Two-electron density-matrix bounds for the methyl anion (CH₃⁻) with C–H at 2.3 Å, (6e, 6o)

The model geometry is C3v, with these bond lengths in Å: each C–H 1.14. Angle: H1–C–H2 100°. From there C–H1, C–H2 and C–H3 are set to 2.3 Å, the pieces moving rigidly. H is the Coulomb Hamiltonian of 6 electrons in the 6 natural orbitals of a ¹A′ CASSCF/6-31G solution, with 2 inner orbitals (2 a′) kept full. This finite model is defined by its integrals in double precision, and its lower bounds say nothing about the continuum.

Orbitals (Cs labels; main atomic weights):
1 (a′): σ(C–H1); H1 1s 41%, C 2p 38%
2 (a″): σ(C–H2, C–H3); H2/H3 1s 62%, C 2p 37%
3 (a′): σ(C–H); H 1s 59%, C 2p 39%
4 (a′): σ*(C–H); C 2p 60%, H 1s 38%
5 (a′): σ*(C–H1); C 2p 61%, H1 1s 25%
6 (a″): σ*(C–H2, C–H3); C 2p 61%, H2/H3 1s 38%

The determinant Φ with occupations |222000⟩ lies at −39.0354 hartree. E is H's lowest singlet eigenvalue, in millihartree (mEh) from there, and −E will be called the correlation energy. How closely does each positivity condition bound E, and what does it forbid?

Energy bounds are rounded outwards (lower ones down, upper ones up). The gaps and percentages that follow come from the printed numbers, and are rounded down where marked ≥.

⟨H⟩ is linear in the one- and two-electron density matrices (the moments), so its minimum under conditions that every state obeys is a lower bound, here certified in interval arithmetic. The minimizing moments are called the optimum. With annihilators a, occupations n = a†a and their total N, ⟨B†B⟩ ≥ 0 for any linear combination B of monomials aa (D), a†a† (Q) or a†a (G). For aaa (T1) or a†aa (T2), the three-electron terms cancel in ⟨B†B + BB†⟩ ≥ 0. The moments are spin-invariant, and obey the sum rules ⟨X(N − 6)⟩ = ⟨XS_z⟩ = 0 for X = 1 or a†a. So the 6 electrons form 6 singlet and 9 triplet pairs, as do the 6 holes. The 204 distinct moments fill blocks of these sizes.
operators | A′ | A″
D, Q, spin 0 | 13 | 8
D, Q, spin 1 | 7 | 8
G, spin 0 | 20 | 16
G, spin 1 | 20 | 16
T1, spin 1/2 | 36 | 34
T1, spin 3/2 | 8 | 12
T2, spin 1/2 | 112 | 104
T2, spin 3/2 | 44 | 46

H couples Φ by V = 143 mEh to a function with occupations |121110⟩ that lies Δ = 496 above it, so those two alone reach about Δ/2 − √(V² + Δ²/4) = −38. Full CI (95 ¹A′ functions) gives a state Ψ with the leading weights |222000⟩ 0.622, |121110⟩ 0.062, |211101⟩ 0.062, |022020⟩ 0.040, |202002⟩ 0.040, |220200⟩ 0.038 and occupations 1.729, 1.729, 1.691, 0.302, 0.275, 0.275. Ψ proves E ≤ −213.080 and is numerically exact, so a lower bound's gap to that is its own slack. Among cheaper upper bounds, CISD (31 functions) gives −172, CISDT (64 functions) gives −179 and CISDTQ (89 functions) gives −209.5.

In the ladder, Pauli caps each spin orbital at one electron. An eigenvalue is the least value of a condition's mean square over B with coefficients of norm 1, and the last column has those below −10⁻⁵ of the next two conditions, at each optimum.
conditions | E ≥ | gap | gap over −E | seconds | eigenvalues
D | −902 | 688.92 | 323% | 0.06 | Q −1.4, G −2.3
D+Pauli | −881 | 667.92 | 313% | 0.06 | Q −0.93, G −1.6
DQ | −651 | 437.92 | 206% | 0.07 | G −1.9, T1 −0.47
DG | −229.46 | 16.38 | 7.7% | 0.1 | Q −0.13, T1 −0.12
DQG | −224.80 | 11.72 | 5.5% | 0.2 | T1 −0.027, T2 −0.045
DQG+T1 | −220.99 | 7.91 | 3.7% | 0.3 | T2 −0.022
DQG+T2 | −215.001 | 1.921 | 0.90% | 0.7 | T1 −0.00004
DQG+T1+T2 | −214.994 | 1.914 | 0.90% | 0.6 | –

D alone lets orbital 1 [σ(C–H1)] hold 2.37 electrons, and Pauli closes 3.0% of the D gap.

The D+Pauli optimum violates Q, for example on orbitals 1 [σ(C–H1)] and 2 [σ(C–H2, C–H3)]. Take B₁ = a†₁↑a†₁↓ and B₂ = a†₂↑a†₂↓.
rounded mean of | Ψ | D+Pauli
B₁†B₁ = (1−n₁↑)(1−n₁↓) = 1 − n₁↑ − n₁↓ + n₁↑n₁↓ | 0.074 | −0.176
B₂†B₂ = (1−n₂↑)(1−n₂↓) = 1 − n₂↑ − n₂↓ + n₂↑n₂↓ | 0.074 | −0.176
B₁†B₂ = a₁↓a₁↑a†₂↑a†₂↓ = a†₂↑a†₂↓a₁↓a₁↑ | 0.016 | −0.613
The last column's −0.176 for B₁ is already impossible, and the cross term makes it worse. For B = B₁ + B₂, ⟨B†B⟩ = −0.176 − 0.176 − 2×0.613 = −1.578, against 0.180 in Ψ. In all, Q closes 34% of the D+Pauli gap. Imposing this 2×2 block alone gives E ≥ −869, or 5.2% of the gain from Q. All of Q on these 2 orbitals gives E ≥ −869, or 5.2% of that gain.

The DQ optimum violates G, for example on orbitals 1 [σ(C–H1)], 3 [σ(C–H)], 4 [σ*(C–H)] and 5 [σ*(C–H1)]. Take B₁ = a†₄↓a₃↓, B₂ = a†₅↑a₁↑ and B₃ = a†₃↑a₄↑.
rounded mean of | Ψ | DQ
B₁†B₁ = n₃↓(1−n₄↓) = n₃↓ − n₃↓n₄↓ | 0.788 | 0.643
B₂†B₂ = n₁↑(1−n₅↑) = n₁↑ − n₁↑n₅↑ | 0.818 | 0.642
B₃†B₃ = (1−n₃↑)n₄↑ = n₄↑ − n₃↑n₄↑ | 0.093 | 0.357
B₁†B₂ = a†₃↓a₄↓a†₅↑a₁↑ = −a†₃↓a†₅↑a₄↓a₁↑ | −0.007 | −0.001
B₁†B₃ = a†₃↓a₄↓a†₃↑a₄↑ = a†₃↑a†₃↓a₄↓a₄↑ | −0.201 | −0.482
B₂†B₃ = a†₁↑a₅↑a†₃↑a₄↑ = −a†₁↑a†₃↑a₅↑a₄↑ | 0.013 | −0.460
For B = B₁ + B₂ + 2B₃, the last column gives ⟨B†B⟩ = 0.643 + 0.642 + 4×0.357 − 2×0.001 − 4×0.482 − 4×0.460 = −1.057, against 1.212 in Ψ. In all, G closes 97% of the DQ gap. Imposing this 3×3 block alone gives E ≥ −648, or 0.7% of the gain from G. All of G on these 4 orbitals gives E ≥ −518, or 31% of that gain.

The DG optimum violates Q, for example on orbitals 2 [σ(C–H2, C–H3)], 3 [σ(C–H)] and 6 [σ*(C–H2, C–H3)]. Take B₁ = a†₆↑a†₆↓, B₂ = a†₂↑a†₂↓ and B₃ = a†₃↑a†₃↓.
rounded mean of | Ψ | DG
B₁†B₁ = (1−n₆↑)(1−n₆↓) = 1 − n₆↑ − n₆↓ + n₆↑n₆↓ | 0.801 | 0.765
B₂†B₂ = (1−n₂↑)(1−n₂↓) = 1 − n₂↑ − n₂↓ + n₂↑n₂↓ | 0.074 | 0.067
B₃†B₃ = (1−n₃↑)(1−n₃↓) = 1 − n₃↑ − n₃↓ + n₃↑n₃↓ | 0.074 | 0.052
B₁†B₂ = a₆↓a₆↑a†₂↑a†₂↓ = a†₂↑a†₂↓a₆↓a₆↑ | −0.214 | −0.244
B₁†B₃ = a₆↓a₆↑a†₃↑a†₃↓ = a†₃↑a†₃↓a₆↓a₆↑ | −0.076 | −0.052
B₂†B₃ = a₂↓a₂↑a†₃↑a†₃↓ = a†₃↑a†₃↓a₂↓a₂↑ | 0.035 | −0.061
For B = B₁ + 2B₂ + B₃, the last column gives ⟨B†B⟩ = 0.765 + 4×0.067 + 0.052 − 4×0.244 − 2×0.052 − 4×0.061 = −0.239, against 0.303 in Ψ. In all, Q closes 28% of the DG gap. Imposing this 3×3 block alone gives E ≥ −229.42, or 0.9% of the gain from Q. All of Q on these 3 orbitals gives E ≥ −229.42, or 0.9% of that gain.

The DQG optimum violates T1, for example on orbitals 1 [σ(C–H1)], 4 [σ*(C–H)] and 5 [σ*(C–H1)]. Take B₁ = a₄↓a₄↑a₁↑ and B₂ = a₅↓a₅↑a₁↑ (braces are anticommutators).
rounded mean of | Ψ | DQG
{B₁†, B₁} = n₁↑n₄↑n₄↓ + (1−n₁↑)(1−n₄↑)(1−n₄↓) = 1 − n₁↑ − n₄↑ − n₄↓ + n₁↑n₄↑ + n₁↑n₄↓ + n₄↑n₄↓ | 0.118 | 0.118
{B₂†, B₂} = n₁↑n₅↑n₅↓ + (1−n₁↑)(1−n₅↑)(1−n₅↓) | 0.024 | 0.003
{B₁†, B₂} = [n₁↑ + (1−n₁↑)]a†₄↑a†₄↓a₅↓a₅↑ = a†₄↑a†₄↓a₅↓a₅↑ | 0.034 | 0.041
In the last column the cross term's size exceeds the Cauchy–Schwarz limit √(0.118×0.003) = 0.019. For B = B₁ − 2B₂, ⟨B†B + BB†⟩ = 0.118 + 4×0.003 − 4×0.041 = −0.034, against 0.078 in Ψ. In all, T1 closes 33% of the DQG gap. Imposing this 2×2 block alone gives E ≥ −224.76, or 1.0% of the gain from T1. All of T1 on these 3 orbitals gives E ≥ −224.71, or 2.4% of that gain.

The DQG optimum violates T2, for example on orbitals 1 [σ(C–H1)], 4 [σ*(C–H)], 5 [σ*(C–H1)] and 6 [σ*(C–H2, C–H3)]. Take B₁ = a†₅↓a₄↑a₁↑, B₂ = a†₆↓a₆↑a₁↑ and B₃ = a†₄↓a₅↑a₁↑.
rounded mean of | Ψ | DQG
{B₁†, B₁} = n₁↑n₄↑(1−n₅↓) + (1−n₁↑)(1−n₄↑)n₅↓ = n₅↓ + n₁↑n₄↑ − n₁↑n₅↓ − n₄↑n₅↓ | 0.144 | 0.152
{B₂†, B₂} = n₁↑n₆↑(1−n₆↓) + (1−n₁↑)(1−n₆↑)n₆↓ | 0.060 | 0.057
{B₃†, B₃} = n₁↑(1−n₄↓)n₅↑ + (1−n₁↑)n₄↓(1−n₅↑) | 0.032 | 0.011
{B₁†, B₂} = [n₁↑ + (1−n₁↑)]a†₄↑a†₆↓a₆↑a₅↓ = a†₄↑a†₆↓a₆↑a₅↓ | 0.022 | 0.024
{B₁†, B₃} = −[n₁↑ + (1−n₁↑)]a†₄↑a†₄↓a₅↓a₅↑ = −a†₄↑a†₄↓a₅↓a₅↑ | −0.034 | −0.041
{B₂†, B₃} = [n₁↑ + (1−n₁↑)]a†₄↓a†₆↑a₆↓a₅↑ = a†₄↓a†₆↑a₆↓a₅↑ | 0.022 | 0.024
For B = B₁ − B₂ + 2B₃, the last column gives ⟨B†B + BB†⟩ = 0.152 + 0.057 + 4×0.011 − 2×0.024 − 4×0.041 − 4×0.024 = −0.055, against 0.064 in Ψ. In all, T2 closes 84% of the DQG gap. Imposing this 3×3 block alone gives E ≥ −224.71, or 0.9% of the gain from T2. All of T2 on these 4 orbitals gives E ≥ −224.52, or 2.9% of that gain.

The DQG+T1 optimum violates T2, for example on orbitals 1 [σ(C–H1)], 2 [σ(C–H2, C–H3)], 3 [σ(C–H)] and 4 [σ*(C–H)]. Take B₁ = a†₃↓a₄↑a₃↑, B₂ = a†₂↓a₃↑a₂↑ and B₃ = a†₁↓a₃↑a₁↑.
rounded mean of | Ψ | DQG+T1
{B₁†, B₁} = n₃↑(1−n₃↓)n₄↑ + (1−n₃↑)n₃↓(1−n₄↑) = n₃↓ − n₃↑n₃↓ + n₃↑n₄↑ − n₃↓n₄↑ | 0.08696 | 0.09796
{B₂†, B₂} = n₂↑(1−n₂↓)n₃↑ + (1−n₂↑)n₂↓(1−n₃↑) | 0.02226 | 0.02354
{B₃†, B₃} = n₁↑(1−n₁↓)n₃↑ + (1−n₁↑)n₁↓(1−n₃↑) | 0.02226 | 0.02354
{B₁†, B₂} = −[n₃↑ + (1−n₃↑)]a†₂↓a†₄↑a₃↓a₂↑ = −a†₂↓a†₄↑a₃↓a₂↑ | 0.00007 | 0.00328
{B₁†, B₃} = −[n₃↑ + (1−n₃↑)]a†₁↓a†₄↑a₃↓a₁↑ = −a†₁↓a†₄↑a₃↓a₁↑ | 0.00007 | 0.00328
{B₂†, B₃} = [n₃↑ + (1−n₃↑)]a†₁↓a†₂↑a₂↓a₁↑ = a†₁↓a†₂↑a₂↓a₁↑ | −0.02106 | −0.02355
For B = B₁ − 10B₂ − 10B₃, the last column gives ⟨B†B + BB†⟩ = 0.09796 + 100×0.02354 + 100×0.02354 − 20×0.00328 − 20×0.00328 − 200×0.02355 = −0.03524, against 0.32416 in Ψ. In all, T2 closes 76% of the DQG+T1 gap. Imposing this 3×3 block alone gains next to nothing. All of T2 on these 4 orbitals gives E ≥ −220.93, or 1.0% of the gain from T2.

The optima's moments, here and above, are uncertified. In this selection, n with no arrow counts both spins, and S is an orbital's spin.
rounded mean of | Ψ | DQG+T1+T2 | DQG+T1 | DQG | DQ
n₁, n₂ | 1.729 | 1.724 | 1.710 | 1.712 | 1.284
n₃ | 1.691 | 1.689 | 1.677 | 1.658 | 1.286
n₄ | 0.302 | 0.305 | 0.317 | 0.337 | 0.714
n₅, n₆ | 0.275 | 0.279 | 0.293 | 0.291 | 0.716
a†₅↑a†₅↓a₁↓a₁↑ | −0.214 | −0.216 | −0.226 | −0.251 | −0.383
a†₄↑a†₄↓a₃↓a₃↑ | −0.201 | −0.203 | −0.203 | −0.242 | −0.482
a†₅↑a†₅↓a₃↓a₃↑ | −0.076 | −0.073 | −0.076 | −0.080 | 0.083
S₁·S₃ | −0.060 | −0.060 | −0.070 | −0.057 | 0.041
S₄·S₅ | −0.059 | −0.060 | −0.069 | −0.054 | 0.040

So −214.994 ≤ E ≤ −213.080. CISD provably holds at least 172/224.80 ≥ 76.5% of the correlation energy by DQG, and 172/214.994 ≥ 80.0% by DQG+T1+T2.